A correlation in the three-level solid-on-solid model on the square-centred square–octagon lattice

The infinite square-centred square–octagon lattice has sites A to E in each cell (x,y). The bonds are A–B, A–C, A–D, A–E(0,−1), B–C, B–D(−1,0), B–E, C–D, C–E, D–E and their translates, where a bare letter means cell 0. Each site has a height h = 0 to 2, with steps gᵢⱼ = |hᵢ − hⱼ|, and eᵢ is 1 at either wall (h = 0 or 2) and 0 between them. The Boltzmann weight has a factor (2/3)^gᵢⱼ for each bond and (3/2)^eᵢ for each site. Bound ⟨gᵢⱼ⟩ on sites B and E, averaged over the lattice's symmetries, in any periodic Gibbs state.

Bounds are rounded outwards (lower ones down, upper ones up), and the gaps between them come from the printed numbers.

Averaging over lattice symmetries and reflecting the heights keeps a state Gibbs. In a Gibbs state any finite set of free sites has Boltzmann probabilities given its boundary (the Dobrushin–Lanford–Ruelle equations), but the boundary's distribution is unknown. So any quantity's average lies between its least and greatest conditional mean, and terms that average to zero by symmetry may be added to it first. The tables give these conditional means, with one boundary state for each distinct row of means, and in each ⟨X⟩ is the wanted average.

Let site 0 = A be free, with the boundary 1 = B, 2 = C, 3 = D, 4 = E(0,−1). Take X = (g₀₁ + g₀₃)/2, Y = g₀₂ and V = (g₁₂ + g₂₃)/2. By symmetry ⟨Y⟩ = ⟨V⟩.
boundary | odds 0:1:2 | X | Y | V | X + (2/5)(Y − V) | X + (Y − V)
0000 | 6561:864:256 | 0.17914 | 0.17914 | 0 | 0.2508 | 0.358
0001 | 729:216:64 | 0.341 | 0.341 | 0 | 0.477 | 0.682
0002 | 81:24:16 | 56/121 | 56/121 | 0 | 0.648 | 0.926
0010 | 729:216:64 | 0.5634 | 0.3409 | 1/2 | 0.500 | 0.404
0011 | 81:54:16 | 183/302 | 86/151 | 1/2 | 0.634 | 0.675
0012 | 9:6:4 | 27/38 | 14/19 | 1/2 | 0.805 | 0.947
0020 | 81:24:16 | 1 | 56/121 | 1 | 0.785 | 0.463
0021 | 9:6:4 | 1 | 14/19 | 1 | 0.895 | 0.737
0022 | 3:2:3 | 1 | 1 | 1 | 1.000 | 1
0100 | 729:216:64 | 0.341 | 0.786 | 1 | 0.255 | 0.127
0101 | 81:54:16 | 86/151 | 97/151 | 1 | 0.426 | 0.212
0102 | 9:6:4 | 14/19 | 13/19 | 1 | 0.611 | 0.421
0110 | 81:54:16 | 183/302 | 97/151 | 1/2 | 0.663 | 0.748
0111 | 18:27:8 | 69/106 | 26/53 | 1/2 | 0.647 | 0.642
0112 | 2:3:2 | 11/14 | 4/7 | 1/2 | 0.814 | 0.857
0120 | 9:6:4 | 1 | 13/19 | 1 | 0.874 | 0.684
0121 | 2:3:2 | 1 | 4/7 | 1 | 0.829 | 0.571
0200 | 81:24:16 | 56/121 | 186/121 | 2 | 0.278 | 0
0201 | 9:6:4 | 14/19 | 24/19 | 2 | 0.442 | 0
0202 | 3:2:3 | 1 | 1 | 2 | 0.600 | 0
0210 | 9:6:4 | 27/38 | 24/19 | 3/2 | 0.616 | 0.474
0211 | 2:3:2 | 11/14 | 1 | 3/2 | 0.586 | 0.286
0212 | 4:6:9 | 37/38 | 14/19 | 3/2 | 0.668 | 0.211
1010 | 81:54:16 | 97/151 | 86/151 | 1 | 0.470 | 0.212
1011 | 18:27:8 | 26/53 | 43/53 | 1 | 0.415 | 0.302
1012 | 2:3:2 | 4/7 | 1 | 1 | 0.571 | 0.571
1110 | 18:27:8 | 26/53 | 26/53 | 0 | 0.687 | 0.981
1111 | 8:27:8 | 16/43 | 16/43 | 0 | 0.521 | 0.744
X + (2/5)(Y − V) is least at 0000, so ⟨X⟩ ≥ 0.2508. X + (Y − V) is greatest at 0022, so ⟨X⟩ ≤ 1.

Let sites 0 = A and 1 = C be free, with the boundary 2 = B, 3 = D, 4 = E(0,−1), 5 = E. Take X = (g₀₂ + g₀₃)/2, Y = g₀₅, V = g₂₃ and W = (g₂₅ + g₃₅)/2. By symmetry ⟨Y⟩ = ⟨V⟩ and ⟨X⟩ = ⟨W⟩.
boundary | X | Y | V | W | X + (3/7)(Y − V) + (4/13)(X − W) | X + (3/11)(Y − V) + (3/17)(X − W)
0000 | 0.211754 | 0.211754 | 0 | 0 | 0.36766 | 0.307
0001 | 0.2396 | 0.8566 | 0 | 1 | 0.373 | 0.339
0002 | 0.2591 | 1.7409 | 0 | 2 | 0.470 | 0.427
0010 | 0.3928 | 0.3928 | 0 | 0 | 0.682 | 0.569
0011 | 0.435 | 0.740 | 0 | 1 | 0.578 | 0.537
0012 | 0.46474 | 1.53526 | 0 | 2 | 0.650 | 0.613
0020 | 0.5332 | 0.5332 | 0 | 0 | 0.926 | 0.773
0021 | 0.5891 | 0.7653 | 0 | 1 | 0.791 | 0.725
0022 | 408/643 | 878/643 | 0 | 2 | 0.800 | 0.766
0100 | 0.5874 | 0.4350 | 1 | 1/2 | 0.372 | 0.449
0101 | 381/634 | 0.7134 | 1 | 1/2 | 0.509 | 0.541
0102 | 0.617 | 1.475 | 1 | 3/2 | 0.549 | 0.591
0110 | 0.6370 | 0.6823 | 1 | 1/2 | 0.543 | 0.575
0111 | 239/366 | 69/122 | 1 | 1/2 | 0.514 | 0.562
0112 | 147/218 | 531/436 | 1 | 3/2 | 0.514 | 0.588
0120 | 0.7632 | 0.8750 | 1 | 1/2 | 0.791 | 0.776
0121 | 86/109 | 277/436 | 1 | 1/2 | 0.722 | 0.741
0122 | 97/118 | 1 | 1 | 3/2 | 0.613 | 0.702
0200 | 1 | 408/643 | 2 | 1 | 0.415 | 0.628
0201 | 1 | 247/331 | 2 | 1 | 0.463 | 0.658
0202 | 1 | 546/451 | 2 | 1 | 0.662 | 0.785
0210 | 1 | 306/331 | 2 | 1 | 0.539 | 0.707
0211 | 1 | 38/59 | 2 | 1 | 0.419 | 0.630
1100 | 69/122 | 271/366 | 0 | 1 | 0.749 | 0.691
1101 | 0.54273 | 0.54273 | 0 | 0 | 0.942 | 0.787
1102 | 0.54844 | 1.16725 | 0 | 1 | 0.910 | 0.7871
1110 | 0.4364 | 0.9606 | 0 | 1 | 0.675 | 0.599
1111 | 0.422 | 0.422 | 0 | 0 | 0.733 | 0.612
X + (3/7)(Y − V) + (4/13)(X − W) is least at 0000, so ⟨X⟩ ≥ 0.3676. X + (3/11)(Y − V) + (3/17)(X − W) is greatest at 1102, so ⟨X⟩ ≤ 0.7871.

Using every such identity gives a linear program for the boundary states' probabilities. Each row below adds one set of free sites, which replaces any that it contains. Gaps are relative to |⟨gᵢⱼ⟩ − 8/9|, the distance from random states, which is 0.298 at the Monte Carlo estimate ⟨gᵢⱼ⟩ ≈ 0.591.
region added | unknowns | ⟨gᵢⱼ⟩ ≥ | ⟨gᵢⱼ⟩ ≤ | gap | time
each single site | 41 | 0.349 | 0.789 | 148% | 0.01 s
A, C | 28 | 0.427 | 0.722 | 99% | <0.01 s
A, B | 98 | 0.465 | 0.690 | 76% | 0.03 s
E(0,−1), A | 214 | 0.465 | 0.690 | 76% | 0.06 s
A, B, C | 141 | 0.465 | 0.690 | 76% | 0.03 s
A, C, E | 161 | 0.497 | 0.652 | 52% | 0.05 s
A, B, C, D | 144 | 0.497 | 0.631 | 45% | 0.05 s
A, B, C, D, E | 129 | 0.497 | 0.625 | 43% | 0.03 s
A, B, C, D, E, A(0,1) | 205 | 0.553 | 0.612 | 20% | 2 s

In row 8, the range is [0.465, 0.637] from one region and its own symmetries alone, [0.497, 0.625] with identities between single sites and the same with those between pairs. The largest shifts, in total variation, that each neighbour alone can cause in a site's distribution sum to as much as 4×285/968 ≈ 1.18, so Dobrushin's criterion does not apply. With the weight (2/3)^(gᵢⱼ) changed to w^(gᵢⱼ), row 8 gives [0.023, 0.185] at w = 1/3, [0.165, 0.402] at w = 1/2, [0.738, 0.778] at w = 4/5 and [0.830, 0.845] at w = 7/8.